Boundary terms in a cluster bound for the t–J model on the strained honeycomb lattice at n = 2/3

Spin-½ electrons move on an infinite two-dimensional lattice with sites A and B in each cell, and the operators c are projected so that no site is doubly occupied. Each cell's bonds, with the far end's cell offset in brackets, are of two types:
  α (zigzag chains): B–A(1,0), B–A(0,1), with t = 1, J = 2
  β (between chains): A–B, with t = 0.7, J = 0.98
Each site has three bonds.

  H = Σ_bonds [−t T_ij + J(S_i·S_j − (1/4) n_i n_j)],

with T_ij = Σ_σ (c†_iσ c_jσ + h.c.), n_i = n_i↑ + n_i↓ and S_i the spin at i. There are n = 2/3 electrons per site, or 4/3 per cell, and e is the ground-state energy per site.

Take the cluster B01 A02 B02 B10 A11 B11 A12 A21, with sites numbered 1 to 8 in that order. Sites are named by position, so B10 is site B of cell (1,0). Which equalities between the means of equivalent operators raise its lower bound on e most, starting from equal weights?

Bounds are rounded outwards (lower ones down, upper ones up). Gaps and percentages come from the printed numbers.

Averaging a ground state over the lattice's symmetries keeps its energy and gives equivalent terms equal means. All sites are equivalent. So if a cluster operator h has the same total coefficient, for each type of term, as one cell of H − μ Σ n_i, then 2e − (4/3)μ = ⟨h⟩, which is at least the lowest level λ of h over all sectors of particle number and Sᶻ. Each bound has its own best μ, and a cluster's means refer to a mixture of the lowest states of h with the right density. The cluster has the bonds α 12 15 37 45 67 68, β 23 56. Equal weights give
  h = −(1/3)(T_12 + T_15 + T_37 + T_45 + T_67 + T_68) − 0.35(T_23 + T_56) + (2/3)(S_1·S_2 + S_1·S_5 + S_3·S_7 + S_4·S_5 + S_6·S_7 + S_6·S_8) − (1/6)(n_1 n_2 + n_1 n_5 + n_3 n_7 + n_4 n_5 + n_6 n_7 + n_6 n_8) + 0.49(S_2·S_3 + S_5·S_6) − 0.1225(n_2 n_3 + n_5 n_6) − μ[0.25(n_1 + n_2 + n_3 + n_4 + n_5 + n_6 + n_7 + n_8)],
and e ≥ −1.4071 at μ ≈ −1.41. The largest sector has 560 states. Some of the means that should agree are (uncertified)
  T_12 0.325, T_15 0.377, T_45 0.462;
  S_1·S_2 −0.295, S_1·S_5 −0.235, S_4·S_5 −0.229;
  n_1 n_2 0.534, n_1 n_5 0.538, n_4 n_5 0.332;
  T_23 0.549, T_56 0.346;
  S_2·S_3 −0.169, S_5·S_6 −0.105;
  n_2 n_3 0.395, n_5 n_6 0.510;
  n_1 0.774, n_2 0.691, n_4 0.472, n_5 0.730.

Upper bounds come from trial states. Uncorrelated sites, filled at random, have energy −83/300. A Fermi sea with one fixed spin direction on each site in a tripled cell (hardly any net spin, densities that differ by up to 0.59 on equivalent sites) gives e ≤ −0.8641. Separate strips holding 8/9 of the bonds, in matrix-product states of bond dimension 120, give e ≤ −1.1816. A gap is the distance from a lower bound to −1.1816, relative to the energy −83/300 + 1.1816 ≈ 0.9049 gained over the uncorrelated sites.

If operators F and G are equivalent in the lattice, a multiple of F − G may be added to h, and the best one forces ⟨F⟩ = ⟨G⟩. Below, operators are averaged over the permutations generated by (1 7)(2 3)(4 8)(5 6). We write S_ij = ½ c†_i σ c_j + h.c. (σ being the Pauli matrices). For the five types of operator whose means disagree most, among simple ones on up to three orbitals, imposing just the most violated relation gives
  n_1 n_7 − n_4 n_8, with mean 0.335: e ≥ −1.4015;
  n_1 T_23 − n_4 T_56, with mean 0.318: e ≥ −1.3998;
  T_48 − T_17, with mean 0.305: e ≥ −1.4053;
  n_1 − n_4, with mean 0.302: e ≥ −1.3986;
  T_14 − T_25, with mean 0.269: e ≥ −1.3999.
Each step below makes such trials and keeps the best, reoptimizing all coefficients. An arrow is a translation, and ~ another symmetry.
step | F | G | their sites | ⟨F⟩, ⟨G⟩ before | both after | lower bound | its rise as a share of the starting gap
1 | n_1 | n_4 | B01 → B10 | 0.774, 0.472 | 0.634 | −1.3986 | 3.8%
2 | n_5 T_13 | n_2 T_16 | A11 B01 B02 ~ A02 B01 B11 | 0.328, −0.038 | 0.061 | −1.3749 | 11%
3 | T_14 | T_25 | B01 B10 ~ A02 A11 | 0.558, 0.219 | 0.293 | −1.3587 | 7.2%
4 | n_1 T_58 | n_4 T_57 | B01 A11 A21 ~ B10 A11 A12 | 0.178, 0.038 | 0.083 | −1.3546 | 1.8%
5 | n_4 n_5 n_6 | n_1 n_2 n_3 | B10 A11 B11 → B01 A02 B02 | 0.328, 0.183 | 0.272 | −1.3520 | 1.2%
6 | S_5·S_67 | S_2·S_37 | A11 B11 A12 ~ A02 B02 A12 | −0.063, −0.161 | −0.058 | −1.3485 | 1.6%
7 | T_45 | T_12 | B10 A11 → B01 A02 | 0.555, 0.458 | 0.502 | −1.3470 | 0.7%
8 | T_48 | T_17 | B10 A21 → B01 A12 | 0.131, 0.035 | 0.065 | −1.3465 | 0.2%
9 | S_1·S_5 | S_1·S_2 | B01 A11 ~ B01 A02 | −0.190, −0.235 | −0.212 | −1.3453 | 0.5%
10 | n_5 | n_1 | A11 ~ B01 | 0.697, 0.652 | 0.671 | −1.3439 | 0.6%
11 | T_23 | T_56 | A02 B02 → A11 B11 | 0.342, 0.294 | 0.315 | −1.3435 | 0.2%
12 | n_4 S_1·S_7 | n_1 S_4·S_8 | B10 B01 A12 ~ B01 B10 A21 | −0.007, −0.046 | −0.006 | −1.3427 | 0.4%

Steps 2, 3, 4, 5, 6, 8 and 12 bring in operators that h did not contain. Rounded to three decimals, the final certificate, at μ = −1.32, adds to h
  0.324(n_1 − n_4) + 0.11(n_5 T_13 − n_2 T_16) + 0.207(T_14 − T_25) + 0.1(n_1 T_58 − n_4 T_57) + 0.148(n_4 n_5 n_6 − n_1 n_2 n_3) + 0.217(S_5·S_67 − S_2·S_37) + 0.016(T_45 − T_12) + 0.027(T_48 − T_17) + 0.177(S_1·S_5 − S_1·S_2) + 0.115(n_5 − n_1) + 0.053(T_23 − T_56) + 0.078(n_4 S_1·S_7 − n_1 S_4·S_8).
With 0, 1, 2, … electrons the lowest levels are about 0.00, −0.43, −0.79, −0.84, −0.925, −0.925, −0.925, −0.920, −0.81. The proved minimum gives e ≥ [−0.9254 − 1.32 × 4/3]/2 = −1.3427.

Optimizing the weights of H's terms imposes 12 relations and gives −1.3519. Whole families add to that:
family | more relations | lower bound | share of that gap closed
+ S_k·S_ij | 33 | −1.3256 | 15%
+ n_k T_ij | 33 | −1.3309 | 12%
+ T_ij | 4 | −1.3331 | 11%
+ n_k S_i·S_j | 33 | −1.3338 | 11%
+ S_i·S_j | 4 | −1.3422 | 5.7%
+ n_k n_i n_j | 10 | −1.3498 | 1.2%
+ n_i n_j | 4 | −1.3509 | 0.6%
+ the families on up to two orbitals together | 12 | −1.3259 | 15%
+ the families on up to three orbitals together | 121 | −1.3194 | 19%
The single families' largest mismatches at the optimized weights are S_5·S_12 −0.193 against S_4·S_15 −0.251; n_5 T_14 0.352 against n_1 T_25 0.246; T_48 0.111 against T_17 0.001; n_4 S_2·S_5 −0.031 against n_2 S_1·S_4 −0.061; S_2·S_5 −0.039 against S_1·S_4 −0.088; n_1 n_2 n_5 0.187 against n_1 n_4 n_5 0.171; n_2 n_5 0.408 against n_1 n_4 0.397.
The last row took 19 s from a warm start, and the twelve chosen relations reach 73% of its gain over their starting point.

The gap 0.1378 of the best bound splits among the terms of H by the difference of their uncertified means:
term | coefficient per site | mean in the bound | in the best trial state | part of the gap
T_ij on α bonds | −1 | 0.5021 | 0.4639 | 0.0382
S_i·S_j on α bonds | 2 | −0.2096 | −0.1917 | 0.0358
n_i n_j on α bonds | −0.5 | 0.3966 | 0.4039 | −0.0037
T_ij on β bonds | −0.35 | 0.3083 | 0.1729 | 0.0474
S_i·S_j on β bonds | 0.49 | −0.0807 | −0.0384 | 0.0207
n_i n_j on β bonds | −0.1225 | 0.4279 | 0.4336 | −0.0007
These approximate parts add up to 0.1377.

Result: −1.3194 ≤ e ≤ −1.1816, a gap of 15%. The lower bound comes from adding the families on up to three orbitals together, by a separate certificate that is not shown. The best mean-field energy found, −0.8641, is too high by 0.3175 to 0.4553.